A quantum Hall bilayer at total filling 1 of the lowest Landau level, with Yukawa repulsion

Spin-polarized electrons, half in each of two infinite planes, are confined to the lowest Landau level, at total filling ν = 1, with no tunnelling. Lengths are in magnetic lengths ℓ, and energies in e²/ℓ. The pair potential is v(r) = exp(−0.15r)/r, with transform v̂(k) = 2π/√(k² + 0.0225). Between the layers it is v_o = v(√(r² + d²)), for separations d = 0.5, 1.5 and 4. We bound ε, the least interaction energy per particle less the uniform mean field, in this projected model.

Bounds are rounded outwards: lower ones and their terms down, and upper ones (the trial states' energies) up. Gaps and percentages come from the printed numbers.

A particle has on average aₘ ≥ 0 partners of relative angular momentum m in its own layer, and bₘ ≥ 0 in the other. The guiding centres Rⱼ have three nonnegative structure factors s = ⟨|Σⱼσⱼ exp(ik·Rⱼ)|²⟩/N, averaged over angles. In s₊, σ = 1 and the mean density's peak is removed; in s₋, σ = ±1 by layer; and in sₓ, σ flips the layer. With [f] = ∫s f exp(−x/2) dx, x = k² and Laguerre's Lₘ(x),

aₘ = 1 − 2(−1)ᵐ + ([Lₘ]₊ + [Lₘ]₋)/2, bₘ = 1 + ([Lₘ]₊ − [Lₘ]₋)/2, [Lₘ]ₓ = (−1)ᵐ(2 − bₘ).

The last relation holds because swapping a pair's labels is, by the statistics, swapping its positions. Likewise aₘ = 0 for even m. With U_± = (v̂ ± v̂_o)/(8π), ε = ε₀ + ([U₊]₊ + [U₋]₋)/2, where ε₀ = −½∫(U₊ + U₋) exp(−x/2) dx = −0.55819, rounded down. Since s ≥ 0, any W ≤ U has [W] ≤ [U], and any Y ≥ 0 has [Y] ≥ 0. A certificate is a W whose moment the constraints bound from below. Interval arithmetic proves each inequality for all x > 0.

d = 0.5.
W₊ = 0.09L₀ + 0.0025L₁ = 0.0925 − 0.0025x ≤ U₊
W₋ = 0.091L₀ + 0.0045L₁ = 0.0955 − 0.0045x ≤ U₋
Y = 0.003L₀ − 0.002L₁ = 0.001 + 0.002x ≥ 0

x | 0.5 | 1 | 2 | 4 | 7 | 10 | 15
U₊ | 0.5868 | 0.3964 | 0.2621 | 0.1704 | 0.1194 | 0.0952 | 0.0738
W₊ | 0.0913 | 0.0900 | 0.0875 | 0.0825 | 0.0750 | 0.0675 | 0.0550
U₋ | 0.1049 | 0.0981 | 0.0895 | 0.0789 | 0.0693 | 0.0628 | 0.0552
W₋ | 0.0933 | 0.0910 | 0.0865 | 0.0775 | 0.0640 | 0.0505 | 0.0280
Y | 0.0020 | 0.0030 | 0.0050 | 0.0090 | 0.0150 | 0.0210 | 0.0310

So [W₊]₊ + [W₋]₋ − [Y]ₓ = 0.338 − 0.185ν + 0.002b₀ + 0.007a₁, and ε ≥ −0.55819 + 0.07650 = −0.48169.

d = 1.5.
W₊ = 0.152L₀ + 0.0105L₁ = 0.1625 − 0.0105x ≤ U₊
W₋ = 0.156L₀ + 0.0135L₁ = 0.1695 − 0.0135x ≤ U₋
Y = 0.004L₀ − 0.003L₁ = 0.001 + 0.003x ≥ 0

x | 0.5 | 1 | 2 | 4 | 7 | 10 | 15
U₊ | 0.4628 | 0.3015 | 0.1966 | 0.1308 | 0.0961 | 0.0797 | 0.0647
W₊ | 0.1573 | 0.1520 | 0.1415 | 0.1205 | 0.0890 | 0.0575 | 0.0050
U₋ | 0.2289 | 0.1930 | 0.1550 | 0.1185 | 0.0926 | 0.0783 | 0.0643
W₋ | 0.1628 | 0.1560 | 0.1425 | 0.1155 | 0.0750 | 0.0345 | −0.0330
Y | 0.0025 | 0.0040 | 0.0070 | 0.0130 | 0.0220 | 0.0310 | 0.0460

So [W₊]₊ + [W₋]₋ − [Y]ₓ = 0.554 − 0.325ν + 0.024a₁, and ε ≥ −0.5582 + 0.1145 = −0.4437.

d = 4.
W₊ = 0.171L₀ + 0.0155L₁ = 0.1865 − 0.0155x ≤ U₊
W₋ = W₊ ≤ U₋

x | 0.5 | 1 | 2 | 4 | 7 | 10 | 15
U₊ | 0.3651 | 0.2516 | 0.1764 | 0.1247 | 0.0943 | 0.0790 | 0.0645
W₊ | 0.1788 | 0.1710 | 0.1555 | 0.1245 | 0.0780 | 0.0315 | −0.0460
U₋ | 0.3267 | 0.2429 | 0.1752 | 0.1246 | 0.0943 | 0.0790 | 0.0645

So [W₊]₊ + [W₋]₋ = 0.622 − 0.373ν + 0.031a₁, and ε ≥ −0.5582 + 0.1245 = −0.4337.

Upper bounds come from Hartree–Fock states. In a coherent one every electron is in the layers' even superposition, and in a staggered one each layer has its own shifted copy of the pattern.

State | d = 0.5 | d = 1.5 | d = 4
coherent uniform occupation | −0.4642 | −0.375 | −0.310
staggered stripes | −0.4295 (period 15.1) | −0.373 (period 4.5) | −0.368 (period 4.1)
staggered triangular Wigner crystal | −0.3813 | −0.377 | −0.377
staggered square Wigner crystal | −0.3873 | −0.379 | −0.377

Optimized lower bounds follow, first from the pair constraints up to a given m, and last with one group of them left out.

Constraints | d = 0.5 | d = 1.5 | d = 4 | Time
s ≥ 0 alone | −0.5582 | −0.559 | −0.559 | –
m ≤ 1 | −0.4793 | −0.440 | −0.434 | 0.05 s
m ≤ 3 | −0.4793 | −0.440 | −0.434 | 0.07 s
m ≤ 5 | −0.4763 | −0.438 | −0.434 | 0.1 s
m ≤ 7 | −0.4756 | −0.436 | −0.430 | 0.2 s
m ≤ 11 | −0.4755 | −0.436 | −0.430 | 0.3 s
m ≤ 15 | −0.4755 | −0.436 | −0.430 | 0.4 s
m ≤ 19 | −0.4754 | −0.436 | −0.430 | 0.5 s
m ≤ 19 without the statistics' zeros | −0.4762 | −0.438 | −0.433 | –
m ≤ 18 without aₘ ≥ 0 | −0.4755 | −0.436 | −0.430 | –
m ≤ 19 without bₘ ≥ 0 | −0.4755 | −0.436 | −0.430 | –
m ≤ 19 without sₓ ≥ 0 | −0.4778 | −0.436 | −0.430 | –

With gaps relative to the best trial energy:
At d = 0.5, −0.4754 ≤ ε ≤ −0.4642 (2.4%).
At d = 1.5, −0.436 ≤ ε ≤ −0.379 (15%), so the coherent uniform state (Halperin's 111) isn't the ground state.
At d = 4, −0.430 ≤ ε ≤ −0.377 (14%), so the coherent uniform state (Halperin's 111) isn't the ground state.

The first amplitudes at the relaxations' optima are uncertified, and 0 means under 0.0005.

m | 0 | 1 | 2 | 3 | 4 | 5 | 6 | 7
pseudopotential Vₘ in a layer | 0.754 | 0.319 | 0.214 | 0.163 | 0.132 | 0.111 | 0.0954 | 0.0837
d = 0.5, Vₘ across | 0.552 | 0.300 | 0.208 | 0.160 | 0.130 | 0.110 | 0.0945 | 0.0829
d = 0.5, aₘ | 0 | 0.66 | 0 | 2.74 | 0 | 2.70 | 0 | 2.82
d = 0.5, bₘ | 0.004 | 3.31 | 0.07 | 1.20 | 0 | 1.18 | 0.55 | 0
d = 1.5, Vₘ across | 0.323 | 0.227 | 0.173 | 0.140 | 0.117 | 0.100 | 0.0876 | 0.0775
d = 1.5, aₘ | 0 | 0.17 | 0 | 4.66 | 0 | 1.47 | 0 | 0
d = 1.5, bₘ | 0.30 | 2.60 | 1.13 | 0 | 0.13 | 0.03 | 2.10 | 1.12
d = 4, Vₘ across | 0.117 | 0.101 | 0.0890 | 0.0791 | 0.0710 | 0.0642 | 0.0585 | 0.0536
d = 4, aₘ | 0 | 0.17 | 0 | 4.64 | 0 | 1.58 | 0 | 0
d = 4, bₘ | 0.43 | 2.29 | 1.27 | 0 | 0 | 0.38 | 2.07 | 1.58